Closed walks for free fermions on a graph of eight sites and eight bonds

Each site has one fermion mode, and the number of particles is free. Enclose the lowest eigenvalue E₀ of
  (a) H = (−c₁†c₂ − c₁†c₃ − c₂†c₄ − c₃†c₅ − c₄†c₆ − 2c₅†c₆ − c₅†c₇ − c₆†c₈ + h.c.) + c₁†c₁ + c₂†c₂ − c₃†c₃ − c₄†c₄ − c₅†c₅ − c₆†c₆ + c₇†c₇ + c₈†c₈
  (b) H = (−c₁†c₂ − 2c₁†c₃ − 2c₂†c₄ + c₃†c₅ + c₄†c₆ + c₅†c₆ − 2c₅†c₇ − 2c₆†c₈ + h.c.) + c₁†c₁ + c₂†c₂ − c₃†c₃ − c₄†c₄ − c₅†c₅ − c₆†c₆ − c₇†c₇ − c₈†c₈
  (c) H = (−c₁†c₂ − c₁†c₃ − c₂†c₄ + c₃†c₅ + c₄†c₆ − c₅†c₆ − c₅†c₇ − c₆†c₈ + h.c.)

Bounds, including intermediate ones, are rounded outwards (lower ones down, upper ones up). Percentages come from the rounded numbers as printed.

(a) Let T be the one-particle matrix. Filling its negative levels gives E₀ = (tr T − S)/2, with S = tr |T|. S is bounded through the traces of powers of T, which are sums over closed walks. Here tr T = 0. Applied to each site's unit vector, T, T² and T³ give
  site 1 (and 2, in another order): (1, −1, −1, 0, 0, 0, 0, 0), (3, −2, 0, 1, 1, 0, 0, 0), (5, −6, −4, 1, −1, −3, −1, 0)
  site 3 (and 4): (−1, 0, −1, 0, −1, 0, 0, 0), (0, 1, 3, 0, 2, 2, 1, 0), (−4, 1, −5, −3, −10, −6, −1, −2)
  site 5 (and 6): (0, 0, −1, 0, −1, −2, −1, 0), (1, 0, 2, 2, 7, 4, 0, 2), (−1, −3, −10, −6, −17, −22, −7, −2)
  site 7 (and 8): (0, 0, 0, 0, −1, 0, 1, 0), (0, 0, 1, 0, 0, 2, 2, 0), (−1, 0, −1, −2, −7, −2, 2, −2)
Their squared norms add up to tr T² = 2·3 + 2·3 + 2·7 + 2·2 = 30, tr T⁴ = 2·15 + 2·19 + 2·78 + 2·9 = 242 and tr T⁶ = 2·89 + 2·192 + 2·972 + 2·67 = 2640. By Hölder's inequality, √((tr T²)³/tr T⁴) ≤ S ≤ √(n tr T²) for n sites. That is √(30³/242) ≤ S ≤ √(8·30), or 10.5626 ≤ S ≤ 15.4920.

By the rows' sums of absolute values, every level has a size x between 0 and 5. Sum over the levels a polynomial that is nonnegative there, and whose only odd power is x:
  (x − 2)²(5 − x)(x + 9) = −x⁴ + 57x² − 196x + 180, so S ≤ (−242 + 57·30 + 180·8)/196 = 727/49 ≤ 14.8368
  (x² − 5x + 5)²(x² + 10x + 30) = x⁶ − 35x⁴ + 575x² − 1250x + 750, so S ≤ (2640 − 35·242 + 575·30 + 750·8)/1250 = 13.936
  x(2x − 5)²(5 − x)(8x² + 80x + 225) = −32x⁶ + 1300x⁴ − 18125x² + 28125x, so S ≥ (32·2640 − 1300·242 + 18125·30)/28125 ≥ 11.1512
Finally, E₀ = −S/2.

Hence −6.968 ≤ E₀ ≤ −5.5756, a gap of 25% of the upper bound's depth below the spectrum's mean (at 0). Numerically (uncertified) E₀ ≈ −6.6387, so the upper bound has 76% of the slack.

(b) Here tr T = −4. Applied to each site's unit vector, T, T² and T³ give
  site 1 (and 2): (1, −1, −2, 0, 0, 0, 0, 0), (6, −2, 0, 2, −2, 0, 0, 0), (8, −12, −14, 2, 2, 0, 4, 0)
  site 3 (and 4): (−2, 0, −1, 0, 1, 0, 0, 0), (0, 2, 6, 0, −2, 1, −2, 0), (−14, 2, −8, −3, 13, −3, 6, −2)
  site 5 (and 6): (0, 0, 1, 0, −1, 1, −2, 0), (−2, 0, −2, 1, 7, −2, 4, −2), (2, 0, 13, −3, −19, 14, −18, 6)
  site 7 (and 8): (0, 0, 0, 0, −2, 0, −1, 0), (0, 0, −2, 0, 4, −2, 5, 0), (4, 0, 6, −2, −18, 6, −13, 4)
So tr T² = 2·6 + 2·6 + 2·7 + 2·5 = 48, tr T⁴ = 2·48 + 2·49 + 2·82 + 2·49 = 456 and tr T⁶ = 2·428 + 2·491 + 2·1099 + 2·601 = 5238. By Hölder's inequality, √(48³/456) ≤ S ≤ √(8·48), or 15.5732 ≤ S ≤ 19.5960.

Now x ≤ 5:
  (x − 2)²(5 − x)(x + 9) = −x⁴ + 57x² − 196x + 180, so S ≤ (−456 + 57·48 + 180·8)/196 = 930/49 ≤ 18.9796
  (x² − 5x + 5)²(x² + 10x + 30) = x⁶ − 35x⁴ + 575x² − 1250x + 750, so S ≤ (5238 − 35·456 + 575·48 + 750·8)/1250 = 18.3024
  x(x − 3)²(5 − x)(11x² + 121x + 384) = −11x⁶ + 518x⁴ − 9531x² + 17280x, so S ≥ (11·5238 − 518·456 + 9531·48)/17280 ≥ 16.1399
Finally, E₀ = (−4 − S)/2.

Hence −11.1512 ≤ E₀ ≤ −10.0699, a gap of 13% of the upper bound's depth below the spectrum's mean (at −2). Numerically E₀ ≈ −10.9473, so the upper bound has 81% of the slack.

(c) Here tr T = 0. Applied to each site's unit vector, T, T² and T³ give
  site 1 (and 2): (0, −1, −1, 0, 0, 0, 0, 0), (2, 0, 0, 1, −1, 0, 0, 0), (0, −3, −3, 0, 0, 2, 1, 0)
  site 3 (and 4): (−1, 0, 0, 0, 1, 0, 0, 0), (0, 1, 2, 0, 0, −1, −1, 0), (−3, 0, 0, −2, 4, 0, 0, 1)
  site 5 (and 6): (0, 0, 1, 0, 0, −1, −1, 0), (−1, 0, 0, −1, 3, 0, 0, 1), (0, 2, 4, 0, 0, −5, −3, 0)
  site 7 (and 8): (0, 0, 0, 0, −1, 0, 0, 0), (0, 0, −1, 0, 0, 1, 1, 0), (1, 0, 0, 1, −3, 0, 0, −1)
So tr T² = 2·2 + 2·2 + 2·3 + 2 = 16, tr T⁴ = 2·6 + 2·7 + 2·12 + 2·3 = 56 and tr T⁶ = 2·23 + 2·30 + 2·54 + 2·12 = 238. By Hölder's inequality, √(16³/56) ≤ S ≤ √(8·16), or 8.5523 ≤ S ≤ 11.3138.

Now x ≤ 3:
  (2x − 3)²(3 − x)(x + 6) = −4x⁴ + 99x² − 243x + 162, so S ≤ (−4·56 + 99·16 + 162·8)/243 = 2656/243 ≤ 10.9301
  (x² − 3x + 2)²(x² + 6x + 11) = x⁶ − 12x⁴ + 75x² − 108x + 44, so S ≤ (238 − 12·56 + 75·16 + 44·8)/108 = 559/54 ≤ 10.3519
  x(x − 2)²(3 − x)(7x² + 49x + 100) = −7x⁶ + 131x⁴ − 1012x² + 1200x, so S ≥ (7·238 − 131·56 + 1012·16)/1200 = 5261/600 ≥ 8.7683
Finally, E₀ = −S/2.

Hence −5.1760 ≤ E₀ ≤ −4.3841, a gap of 18% of the upper bound's depth below the spectrum's mean (at 0). Numerically E₀ ≈ −4.9770, so the upper bound has 75% of the slack.